Bose–Hubbard model on the two-sublattice bcc lattice at filling 1

Each site of the infinite two-sublattice bcc lattice (A sites at the corners of cubes and B sites at their centres) holds any number of bosons, n = b†b. An A site (1/2 of all) has 8 neighbours, and a B site has 8 neighbours.
H = −Σ_⟨ij⟩ K_ij + Σ u_i, with K_ij = b_i†b_j + h.c. and u = 15n(n − 1), to which B sites add 12n.
Bound e, the lowest energy per site at mean density ⟨n⟩ = 1.

Bounds and percentage ranges are rounded outwards (lower ends down, upper ends up). Gaps and other percentages come from the printed numbers.

Anderson's bound writes H as a sum of overlapping cluster Hamiltonians h, each at least its lowest level. A chemical potential handles the density: replacing u by v = u − 8.5n shifts e by −8.5. Each h conserves N = Σ n, so small N can be diagonalized (levels at or near the minimum are rounded down, to certified floors). For the tail of large N, h is bounded by a sum of one-site floors, since ±K_ij ≤ n_i + n_j.
A bond, from A to B, has h = −K₁₂ + (1/8)v₁ + (1/8)v₂. On |0, 2⟩, |1, 1⟩, |2, 0⟩ it is [37/8, −√2, 0; −√2, −5/8, −√2; 0, −√2, 13/8]. For N = 0…2 the lowest levels are 0, −1.563, −1.5731. For whole n the floor is 1.875n² − 3.9375n ≥ 2n − 4.375 on A and 1.875n² − 2.4375n ≥ 2n − 2.5625 on B, so h ≥ 2N − 6.9375, which is at least −0.9375 from N = 3 on. So e ≥ 8.5 + 4 × (−1.5731) ≥ 2.207.

For the star of bonds around an A site, let h be 0.88u − 15.37n at the centre, plus the mean of 0.81u − 13.77n − 6.72K over its 8 neighbours. For N = 0…11 the lowest levels are 0, −15.741, −17.415, −18.812, −19.976, −20.925, −21.659, −22.165, −22.4069, −22.296, −21.57, −20.355, and none is below −18.759 from there to N = 15. For whole n the floor is 13.2n² − 35.29n ≥ 2n − 24.09 on the centre and 1.51875n² − 2.865n ≥ 2n − 3.655 on each of 8 tips, so h ≥ 2N − 53.33, which is at least −21.33 from N = 16 on.
For the star of bonds around a B site, let h be 0.19u − 3.3n at the centre, plus the mean of 0.12u − 1.7n − 1.28K over its 8 neighbours. For N = 0…13 the lowest levels are 0, −1.223, −1.636, −1.993, −2.307, −2.584, −2.826, −3.03, −3.19, −3.291, −3.301, −3.242, −3.128, −2.965, and none is below −2.757 from there to N = 19. For whole n the floor is 2.85n² − 5.15n ≥ 0.52n − 2.82 on the centre and 0.225n² − 0.5975n ≥ 0.52n − 1.335 on each of 8 tips, so h ≥ 0.52N − 13.5, which is at least −3.1 from N = 20 on.
The stars add up to H with u replaced by u − 17.07n, so e ≥ 17.07 + 1/2 × (−22.4069) + 1/2 × (−3.301) ≥ 4.216.

Trial states bound e from above. The best Gutzwiller product of one-site states that was found has probabilities P(0), P(1), … ≈ 0.048, 0.763, 0.184, 0.005, <0.001, … with |⟨b⟩| = 0.78 on A, and 0.214, 0.720, 0.065, 0.001, <0.001, … with |⟨b⟩| = 0.71 on B. From its unrounded amplitudes, on-site energy 9.1351 and hopping −4.4167 give e ≤ 4.719. Products of clusters of 2 sites, holding 1/8 of the bonds, give 4.701. Those of 4 sites, holding 1/4 of the bonds, give 4.682.

In the table, a cluster's bonds first have equal weights within a class, each with its share of its ends. Then each u, n and bond gets its own weight. The chemical potential is optimized for every entry. Sectors up to the listed N are certified one by one, on symmetric states, which hold the lowest level by Perron–Frobenius. Gaps from the reweighted bounds to 4.682 are relative to T = 4.42, the size of the hopping energy in the cluster product.
clusters | sites | N ≤ | states in the largest sector | e ≥ (equal) | e ≥ (reweighted) | gap | seconds
bonds | 2 | 24 | 25 | 2.207 | 2.207 | 56% | 0.08
4-rings | 4, 4, 4 | 8 | 55 | 3.377 | 3.377 | 30% | 0.2
stars | 9, 9 | 19 | 1665 | 4.191 | 4.216 | 11% | 3

Once averaged over the lattice's symmetries, a state has the same ⟨n⟩, ⟨u⟩ and ⟨K⟩ throughout each class, and reweighting exploits that. The optimum of the equally weighted stars has these uncertified averages:
part | averages | its best share of the class's u or K
α: 1 A site of degree 8 | ⟨n⟩ = 1.14, ⟨u⟩ = 5.90 | 0.89
β: 8 B sites of degree 1 | ⟨n⟩ = 0.86, ⟨u⟩ = 11.87 | 0.82
8 bonds α–β | ⟨K⟩ = 1.17 | 0.85
γ: 1 B site of degree 8 | ⟨n⟩ = 0.86, ⟨u⟩ = 12.36 | 0.18
δ: 8 A sites of degree 1 | ⟨n⟩ = 1.14, ⟨u⟩ = 5.44 | 0.11
8 bonds γ–δ | ⟨K⟩ = 1.18 | 0.15
After reweighting, ⟨u⟩ = 5.90 on A sites, ⟨u⟩ = 11.94 on B sites and ⟨K⟩ = 1.18 on bonds. Leaving the weights of n, of u or of the bonds unoptimized gives 4.198, 4.191 or 4.208. With all weights free, also making equivalent sites agree on every P(n) up to n = 4 adds nothing visible. Thus 4.216 ≤ e ≤ 4.682, and the Gutzwiller bound is too high by 0.83% to 12% of T.

With the hopping scaled by s, using reweighted stars:
s | e ≥ | Gutzwiller e ≤ | its largest |⟨b⟩|
1/4 | 5.953 | 6.000 | 0
1/2 | 5.759 | 6.000 | 0
3/4 | 5.231 | 5.653 | 0.62
5/4 | 2.941 | 3.501 | 0.85
3/2 | 1.506 | 2.116 | 0.90
2 | −1.661 | −0.959 | 0.95
As e is concave in s, the true hopping energy at s = 1 is at least (−1.661 − 4.682)/1 = −6.343 and at most (4.682 − 5.231)/0.25 = −2.196.